Temple and Schur bounds for Fe₄ as a sulfide-bridged chain

Sites 1, 4 are Fe³⁺ (s = 5/2); sites 2, 3 are Fe²⁺ (s = 2). H = Σ J Sᵢ·Sⱼ over 3 bonds (model values, cm⁻¹):
J = 200 on 1–2
J = 170 on 3–4
J = 50 on 2–3
Bound E(S), the lowest energy of total spin S, and find the ground state's spin.

Bounds are rounded outwards (lower ones down, upper ones up), and the squared elements w and the terms of Schur's sum are rounded up. Errors and differences come from the printed numbers.

With S(…) summing spins, H is H₀ = 200 S₁·S₂ + 170 S₃·S₄ plus V = 50 S₂·S₃. If S(1,2) and S(3,4) have spins a and b, H₀ has Kambe's levels ε = 100 a(a+1) + 85 b(b+1) − 2728.75. Also 50 S₂·S₃ ≥ −50×2×(2 + 1) = −300.

By Weyl, a sector's nth level is at least its nth ε − 300; ρ is this bound for n = 2. Its first Kambe state has ⟨H⟩ = η ≥ E, where each bond of V adds J × projection factors × the dot product of the groups it joins. V's squared elements w to other states follow from 6j symbols, and only nonzero ones are listed. Temple gives E ≥ η − Σw/(ρ − η) if η < ρ. The Schur complement gives E ≥ L if L < ρ and Σ w/(ε − 300 − L) ≤ η − L.

S = 0, 5 multiplets: (a, b) = (1/2, 1/2) at ε = −2590, (3/2, 3/2) at −2035, (5/2, 5/2) at −1110, (7/2, 7/2) at 185, …
  η = −2590 + 50×(−4/3)×(−4/3)×(−3/4) = −7970/3, between −2656.67 and −2656.66, and ρ = −2335.
  To (3/2, 3/2) at −2035: w = 50²×98/9 < 27223
  Temple: E ≥ −2656.67 − 27223/321.66 ≥ −2741.4.
  Schur: L = −2726.3 works, as 27223/391.3 ≤ 69.58 ≤ 69.63.

S = 1, 13 multiplets: (a, b) = (1/2, 1/2) at ε = −2590, (1/2, 3/2) at −2335, (3/2, 1/2) at −2290, (3/2, 3/2) at −2035, …
  η = −2590 + 50×(−4/3)×(−4/3)×(1/4) = −23110/9, between −2567.78 and −2567.77, and ρ = −2635.
  To (1/2, 3/2) at −2335: w = 50²×224/81 < 6914
  To (3/2, 1/2) at −2290: w = 50²×224/81 < 6914
  To (3/2, 3/2) at −2035: w = 50²×490/81 < 15124
  Temple fails, as η ≥ ρ.
  Schur: L = −2729.3 works, as 6914/94.3 + 6914/139.3 + 15124/394.3 ≤ 73.32 + 49.64 + 38.36 = 161.32 ≤ 161.52.

S = 2, 18 multiplets: (a, b) = (1/2, 3/2) at ε = −2335, (3/2, 1/2) at −2290, (3/2, 3/2) at −2035, (1/2, 5/2) at −1910, …
  η = −2335 + 50×(−4/3)×(2/15)×(3/4) = −7025/3, between −2341.6667 and −2341.6666, and ρ = −2590.
  To (3/2, 1/2) at −2290: w = 50²×49/9 < 13611.2
  To (3/2, 3/2) at −2035: w = 50²×28/225 < 311.112
  To (1/2, 5/2) at −1910: w = 50²×64/25 = 6400
  To (3/2, 5/2) at −1610: w = 50²×98/25 = 9800
  Temple fails, as η ≥ ρ.
  Schur: L = −2640.5 works, as 13611.2/50.5 + 311.112/305.5 + 6400/430.5 + 9800/730.5 ≤ 269.5288 + 1.0184 + 14.8665 + 13.4155 = 298.8292 ≤ 298.8333. Weyl's −2635 is better.

Diagonalization certifies −2698.783 ≤ E(0) ≤ −2698.782. Errors from that upper end, relative to η − E ≈ −2656.66 + 2698.782 = 42.122, with Schur and Ritz keeping the lowest Kambe states exactly:
  Weyl: ≥ −2890 (454%)
  Temple: ≥ −2741.4 (101%)
  1 state: ≥ −2726.3 (65%), ≤ −2656.66 (100%)
  2 states: ≥ −2698.95 (0.40%), ≤ −2697.93 (2.0%)
  3 states: ≥ −2698.784 (<0.01%), ≤ −2698.780 (<0.01%)
Second-order perturbation theory, −2656.66 − 27223/555 ≈ −2705.7, is too low by 16% of η − E.

For other spins Weyl gives E(3) ≥ −2335 from (3/2, 3/2), E(4) ≥ −1910 from (3/2, 5/2), E(5) ≥ −1410 from (5/2, 5/2), and no less for the rest. That leaves S = 0 and 1 open. With every sector diagonalized, E(0) ≤ −2698.782 and any other spin has E ≥ −2645.11, so 0 is lowest, by at least 53.672 cm⁻¹.